Borromean windows of AABB and its parts, in Gaussian wells

Particles move in the three-dimensional continuum at zero total momentum, with H = Σkᵢpᵢ² + gΣxᵢⱼ v(rᵢⱼ), p = −i∇ and v(r) = −exp(−r²). Here k = ħ²/2m is 1 for A and 1 for B, and x is 0 for AA, 1 for AB and 0.5 for BB. Like particles are bosons. For AAB, ABB and AABB, numbered as written, bound the critical g above which H has negative spectrum. Which can be bound while none of their parts is?

Bounds are rounded outwards (lower ones down, upper ones up), which can only narrow a proved window. The table's ratios come from the printed bounds, and are also rounded outwards.

Counting nodes at zero energy shows that p² + gv first binds at g₀ ∈ [2.684, 2.6841]. So a pair binds at g₀(kᵢ + kⱼ)/x, which is in [5.368, 5.369] for AB and [10.736, 10.737] for BB.
If the kinetic energy T is at least Σaᵢⱼpᵢⱼ², with each pᵢⱼ conjugate to rᵢⱼ, then H ≥ 0 for g ≤ g₀ min(a/x). The naive shares (kᵢ + kⱼ)/(number of bodies − 1) drop each pair's overall motion, and Hall and Post's (kᵢ + kⱼ)(mᵢ + mⱼ)/Σm do not. Better still, take a simplex with squared edges Dᵢⱼ, put (Dⱼₗ − Dᵢₗ)/2Dᵢⱼ of each spectator's pₗ into pᵢⱼ, match T whenever pᵢ = −pⱼ and the rest vanish, and tune D until a is nearly proportional to x. Shares and their equations are exact rationals, used unrounded, and decimals of a/x are rounded down. In the other direction, a trial state has negative energy above g = ⟨T⟩/⟨−Σxv⟩.

AAB. For AB, the naive a/x = 1 gives 2.684, and Hall and Post's 4/3 gives 3.578. Edges D₁₂ = 38 and D₁₃ = 26 give p₁₂ = (p₁ − p₂)/2 and p₁₃ = (p₁ − p₃)/2 − (3/13)p₂. Matching needs
a₁₂ + (361/338) a₁₃ = 2
(1/4) a₁₂ + (725/676) a₁₃ = 2
so T = (4/363) p₁₂² + (676/363) (p₁₃² + p₂₃²). Now a/x ≥ 1.862, and nothing binds up to 4.997. A Gaussian with ⟨r²⟩ ≈ (4.39, 3.00) has ⟨T⟩ ≤ 2.800 and ⟨Σxv⟩ ≤ −0.3849, so its energy is negative from g = 7.275.

ABB. For AB and BB, the naive a/x = (1, 2) gives 2.684, and Hall and Post's (4/3, 8/3) gives 3.578. Edges D₁₂ = 21 and D₂₃ = 26 give p₁₂ = (p₁ − p₂)/2 + (5/42)p₃ and p₂₃ = (p₂ − p₃)/2. Matching needs
(505/441) a₁₂ + (1/4) a₂₃ = 2
(338/441) a₁₂ + a₂₃ = 2
so T = (1323/841) (p₁₂² + p₁₃²) + (668/841) p₂₃². Now a/x ≥ (1.573, 1.588), and nothing binds up to 4.221. A Gaussian with ⟨r²⟩ ≈ (2.90, 3.56) has ⟨T⟩ ≤ 2.943 and ⟨Σxv⟩ ≤ −0.4786, so its energy is negative from g = 6.150.

AABB. For AB and BB, the naive a/x = (2/3, 4/3) gives 1.789, and Hall and Post's (1, 2) gives 2.684. Edges D₁₂ = 79, D₁₃ = 64 and D₃₄ = 65 give p₁₂ = (p₁ − p₂)/2, p₁₃ = (p₁ − p₃)/2 − (15/128)p₂ + (1/128)p₄ and p₃₄ = (p₃ − p₄)/2. Matching needs
a₁₂ + 1.5237 a₁₃ ≈ 2
(1/4) a₁₂ + 1.4044 a₁₃ + (1/4) a₃₄ ≈ 2
1.0315 a₁₃ + a₃₄ ≈ 2
so T ≈ 0.009885 p₁₂² + 1.306 (p₁₃² + p₁₄² + p₂₃² + p₂₄²) + 0.6527 p₃₄². Now a/x ≥ (64/49, 1.305), and nothing binds up to 3.502. A Gaussian with ⟨r²⟩ ≈ (3.71, 3.00, 3.04) has ⟨T⟩ ≤ 4.414 and ⟨Σxv⟩ ≤ −0.8660, so its energy is negative from g = 5.097.

Sums of correlated Gaussians (their number and time in brackets) give upper bounds. The last column is the critical g relative to the g at which one of the cluster's pairs first binds, so it is at most 1.
cluster | critical g ≥ | ≤, small basis | ≤, large basis | ratio
AAB | 4.997 | 5.380 (8, 0.1 s) | 5.329 (32, 1.0 s) | [0.930, 0.993]
ABB | 4.221 | 4.964 (8, 0.1 s) | 4.937 (32, 1 s) | [0.786, 0.920]
AABB | 3.502 | 4.330 (10, 0.3 s) | 4.320 (48, 8.3 s) | [0.652, 0.805]
AAB is bound with no bound part for 5.329 < g ≤ 5.368. ABB is bound with no bound part for 4.937 < g ≤ 5.368. AABB has negative spectrum before any pair does, but ABB is only excluded up to 4.221, so which of them binds first is undecided.